Bounds along a uniform stretch of Be₂H⁷⁺ (line)

Two electrons move in the continuum around fixed nuclei: Be(1), H and Be(2) lie on a line in that order, with spacing R. In atomic units Ĥ = h₁ + h₂ + 1/r₁₂ + 16/R, with h = −∇²/2 − 4/r_Be(1) − 1/r_H − 4/r_Be(2), and the last term of Ĥ is the Coulomb energy among the centres. The point group is D∞h, of whose rotations about the z axis only multiples of 45° are used to sort the states. Enclose the lowest singlet and triplet at R = 0.5, 0.8 and 1.5, and the two-electron levels between those sizes.

Bounds are rounded outwards (lower ones down, upper ones up), with a²L rounded down and the tangents' coefficients up. Gaps come from the printed numbers.

Certified lower bounds on the lowest few levels of h are:

R | 1σg | 1σu | 2σg | 1πu
0.5 | −15.060 | −12.948 | −6.222 | −6.960
0.8 | −12.028 | −11.647 | −6.779 | −5.679
1.5 | −10.015 | −10.012 | −5.315 | −4.099

The electrons' repulsion is positive, so filling those levels gives a lower bound, called bare. Bazley's bound restores part of the repulsion, by the Cauchy–Schwarz inequality 1/r₁₂ ≥ (Q r₁₂ Q)⁻¹ on a set Q of orbital pairs. Correlated Gaussians give the upper bound. If that lies below Bazley's bound ρ on the next level of the same symmetry (or a later one, if several are treated together), their residual, weighted by the inverse kinetic energy, gives a third lower bound (Temple and Lehmann). The lowest singlet has no node and so is totally symmetric, while for other spins the lower bounds are taken over every symmetry and Gaussians are tried in the likeliest. The leading configurations' weights are uncertified. These first tables omit the Coulomb energy among the centres, and give in brackets the gap to the upper bound as a share of the trial function's mean electron repulsion W.

R | lowest singlet found | W | bare | Bazley | ρ | best enclosure
0.5 | ¹Σg⁺ (1σg)² 97% | 1.609 | −30.120 | −28.440 (5.0%) | −24.175 | [−28.3591170, −28.3591014] (0.00097%)
0.8 | ¹Σg⁺ (1σg)² 71%, (1σu)² 28% | 0.748 | −24.056 | −23.100 (2.2%) | −21.506 | [−23.0833789, −23.0833394] (0.0053%)
1.5 | ¹Σg⁺ (1σg)² 50%, (1σu)² 49% | 0.337 | −20.030 | −19.691 (3.7%) | −14.672 (above two levels) | [−19.6786329, −19.6786257] (0.0021%)

R | lowest triplet found | W | bare | Bazley | ρ | best enclosure
0.5 | ³Σu⁺ 1σg 1σu over 99% | 1.086 | −28.008 | −26.919 (1.3%) | −19.054 | [−26.9050775, −26.9050551] (0.0021%)
0.8 | ³Σu⁺ 1σg 1σu over 99% | 0.670 | −23.675 | −23.003 (1.2%) | −17.458 | [−22.9952569, −22.9952344] (0.0034%)
1.5 | ³Σu⁺ 1σg 1σu over 99% | 0.337 | −20.027 | −19.691 (3.7%) | −14.702 | [−19.6786456, −19.6786167] (0.0086%)

R | triplet − singlet with Bazley's bounds | with the best
0.5 | [1.4401014, 1.5349449] | [1.4540239, 1.4540619]
0.8 | [0.0803394, 0.1047656] | [0.0880825, 0.0881445]
1.5 | [−0.0123743, 0.0123833] | [−0.0000199, 0.0000162]

Scaling lengths by R turns R²Ĥ into a kinetic energy plus R times a fixed potential, so for the total energy R²E is concave. At each size a, adding the centres' unrounded energy gives totals L ≤ E ≤ U. Chords of a²L bound R²E from below, and the trial function, of kinetic energy T, gives the tangent a²T + a(U − T)R from above. U is raised by 0.0001, which covers the rounding of T for R ≥ a/2.

a | singlet [L, U] | T | a²L | tangent | halfway to the next size
0.5 | [3.6408, 3.6410] | 14.0360 | 0.9102 | 3.5090 − 5.1975R | E(0.65) ∈ [−1.3, 0.4]
0.8 | [−3.0834, −3.0832] | 15.1364 | −1.9734 | 9.6873 − 14.5756R | E(1.15) ∈ [−8.5, −5.4]
1.5 | [−9.0120, −9.0118] | 15.9610 | −20.2770 | 35.9123 − 37.4592R | —

a | triplet [L, U] | T | a²L | tangent | halfway to the next size
0.5 | [5.0949, 5.0951] | 17.7897 | 1.2737 | 4.4475 − 6.3473R | E(0.65) ∈ [−0.8, 0.8]
0.8 | [−2.9953, −2.9951] | 15.8671 | −1.9170 | 10.1550 − 15.0897R | E(1.15) ∈ [−8.4, −5.4]
1.5 | [−9.0120, −9.0118] | 15.9611 | −20.2770 | 35.9125 − 37.4593R | —